A two-dimensional donor with Rashba and Dresselhaus couplings, in a Zeeman field

In effective atomic units, H = ½p² + σ_xp_y − 2σ_z − 1/r, with Pauli matrices σ. The Rashba and Dresselhaus constants are 0.5 and 0.5, with x along [110]. Enclose E, the lowest level with J_z = L_z + σ_z/2 ≡ 1/2 mod 2, in the 2D continuum.

Bounds, including intermediate ones, are rounded outwards (lower ones down, upper ones up), and each ε up to which W ≥ 0 is proved is rounded down. Gaps and percentages come from the printed numbers.

Without the attraction, H₀ has the lowest band ½p² − √(p_y² + 2²). At its minimum the spin lies along the field, and the energy is E₀ = −2.

Absorbing the coupling into a matrix gauge field costs at most 1/2, so the diamagnetic inequality gives E ≥ −2 − 0.5 − 2 = −4.5. Giving 0.355p² to the attraction puts its lowest level in this sector, n = 1/2, at −2/0.71. Then the band of H₀ − 0.355p² starts at −1²/0.58 − 0.29·2²/2 ≥ −2.305. Together, E ≥ −5.122. From above, the trial function e^(−λr) with n, m, spin = 1/2, 0, ↑ has ⟨H⟩ = 0.5λ² − 2λ − 2, and λ = 2 gives E ≤ −4.

To prove E ≥ ε, show that H − ε has no negative eigenvalue. For a share t of the kinetic energy, write H − ε = [t(p² + λ²)/2 − 1/r] + W. The bracket is diagonal in the Sturmians, which are Coulomb functions with the common exponent λ and ⟨1/r⟩ = 1. Its entries are tλn − 1, with n = radial nodes + |m| + ½, so only the first few are negative. If W ≥ 0, then W ≥ WP(PWP)⁻¹PW for any projector P (Aronszajn), and with P on a few Sturmians that leaves a finite matrix. For one function φ, with w = ⟨s, Wφ⟩ on each Sturmian s, the determinant changes sign, so that one negative eigenvalue is lifted, if ⟨φ, Wφ⟩ + Σw²/(tλn − 1) < 0. Sturmians left out of a table have w = 0.

Take t = 0.68, λ = 2.5 and ε = −4.4. Then the band of H₀ − 0.34p² starts at −1²/0.64 − 0.32·2²/2 = −2.2025. That is at least ε + tλ²/2 = −2.275, so W ≥ 0. For the single Sturmian φ with n, m, spin = 1/2, 0, ↑,
  Wφ = [0.4/r + 1.275 + σ_xp_y − 2σ_z]φ.
The table has each operator's element between s and φ at λ = 1. By scaling, w is their sum with the weights 1.275/2.5 = 0.51, 1 and −2/2.5 = −0.8, plus 0.4 for s = φ.
s (n, m, spin) | overlap | σ_xp_y | σ_z | w | tλn − 1 | w²/(tλn − 1)
1/2, 0, ↑ | 1/2 | 0 | 1/2 | 0.2550 | −0.15 | −0.4335
3/2, 0, ↑ | −1/2 | 0 | −1/2 | 0.1450 | 1.55 | 0.01356
3/2, 1, ↓ | 0 | √2/4 | 0 | 0.3536 | 1.55 | 0.08067
3/2, −1, ↓ | 0 | −√2/4 | 0 | −0.3536 | 1.55 | 0.08067
The last column and ⟨φ, Wφ⟩ = 0.2550 add up to −0.0036 < 0. That lifts the bracket's only negative entry, so E ≥ −4.4.

A mixture φ = Σ c·s does better, at t = 0.66, λ = 2.5 and ε = −4.24. Then the band of H₀ − 0.33p² starts at −1²/0.68 − 0.34·2²/2 = −914/425. That covers ε + tλ²/2 = −2.1775. With ⟨X⟩ for ⟨s, Xφ⟩ at λ = 2.5,
  w = ⟨s, Wφ⟩ = 0.85·n·c + 1.115⟨1⟩ + ⟨σ_xp_y⟩ − 2⟨σ_z⟩.
s (n, m, spin) | c | ⟨1⟩ | ⟨σ_xp_y⟩ | ⟨σ_z⟩ | w | tλn − 1 | w²/(tλn − 1)
1/2, 0, ↑ | 15 | 3.200 | −0.7071 | 3.200 | 2.836 | −0.175 | −45.96
3/2, 0, ↑ | −1 | −3.600 | 0 | −3.600 | 1.911 | 1.475 | 2.476
3/2, 1, ↓ | −1 | −0.6000 | 5.303 | 0.6000 | 2.159 | 1.475 | 3.160
3/2, −1, ↓ | 1 | 0.6000 | −5.303 | −0.6000 | −2.159 | 1.475 | 3.160
5/2, 0, ↑ | 0 | 0.4000 | 0.7071 | 0.4000 | 0.3531 | 3.125 | 0.040
5/2, 1, ↓ | 0 | 0.3464 | −0.6124 | −0.3464 | 0.4666 | 3.125 | 0.070
5/2, −1, ↓ | 0 | −0.3464 | 0.6124 | 0.3464 | −0.4666 | 3.125 | 0.070
5/2, 2, ↑ | 0 | 0 | −0.8660 | 0 | −0.8660 | 3.125 | 0.24
5/2, −2, ↑ | 0 | 0 | −0.8660 | 0 | −0.8660 | 3.125 | 0.24
Here Σ cw = 36.31 and the last column sums to −36.50. Their total is negative, so E ≥ −4.24.

Now P takes all Sturmians with n ≤ N. The upper bound is Rayleigh–Ritz's in the same shells, with its own λ, and both are checked in interval arithmetic.
N | functions | λ | t | lower | upper | gap/binding | seconds, given λ
1/2 | 1 | 2.6 | 0.66 | −4.39 | −4.00 | 0.17 | 0.009
3/2 | 4 | 2.6 | 0.63 | −4.2337 | −4.2221 | 0.0052 | 0.009
5/2 | 9 | 2.6 | 0.63 | −4.23190 | −4.23123 | 3.0e-4 | 0.009
9/2 | 25 | 2.6 | 0.63 | −4.23166455 | −4.23166373 | 3.7e-7 | 0.01
The binding energy obeys 2.23166373 ≤ E₀ − E ≤ 2.23166455, and relative gaps use its lower end. The earlier lower bounds fall short of the best upper one by 12% (diamagnetic inequality), 40% (shared kinetic energy), 7.5% (one-function projection) and 0.37% (mixture).

Perturbation theory from −2 adds −2 at first order, and −0.5 (|m| = 1) at second order. Its total, −4.500, is below the best lower bound by 12% of the binding energy.

At N = 5/2 and λ = 2.6, a small t leaves more Sturmians with tλn < 1, and a large t makes W ≥ 0 fail sooner:
t | 1/(tλ) | W ≥ 0 is proved up to ε = | lower
0.06 | 6.41 | −2.203 | none found
0.2 | 1.92 | −2.676 | −4.2364
0.3 | 1.28 | −3.014 | −4.2336
0.63 | 0.611 | −4.221 | −4.23190
0.81 | 0.475 | −5.750 | −5.75

The best Ritz function's moments (uncertified), with the first trial's in brackets, are ⟨1/r⟩ ≈ 4.21 (4.00), ⟨r⟩ ≈ 0.465 (0.500), ⟨σ_xp_y⟩ ≈ −0.496 (0) and ⟨σ_z⟩ ≈ 0.938 (1.00). The weights of abs(m) = 0, 1 and 2 are 0.9667, 0.0309 and 0.0024.

Varying the Zeeman field:
Zeeman field | E₀ | binding at least | at most
0 | −0.5 | 1.9999 | 2.0001
1 | −1 | 2.3166 | 2.3167
2 | −2 | 2.2316 | 2.2317
4 | −4 | 2.1517 | 2.1518
8 | −8 | 2.0908 | 2.0909
So the binding energy isn't monotonic in it.

The sector's lowest level of H + gσ_z is concave in g, and its slope is the mean ⟨σ_z⟩. So the chords between lower bounds at ±g and E ≤ −4.23166373 enclose that mean.
g | lower at g | lower at −g | mean ≥ | ≤
0.6 | −3.67602624 | −4.79980215 | 0.926 | 0.947
0.06 | −4.17543559 | −4.28801529 | 0.9371 | 0.9392
0.006 | −4.22603607 | −4.23729424 | 0.93794 | 0.93842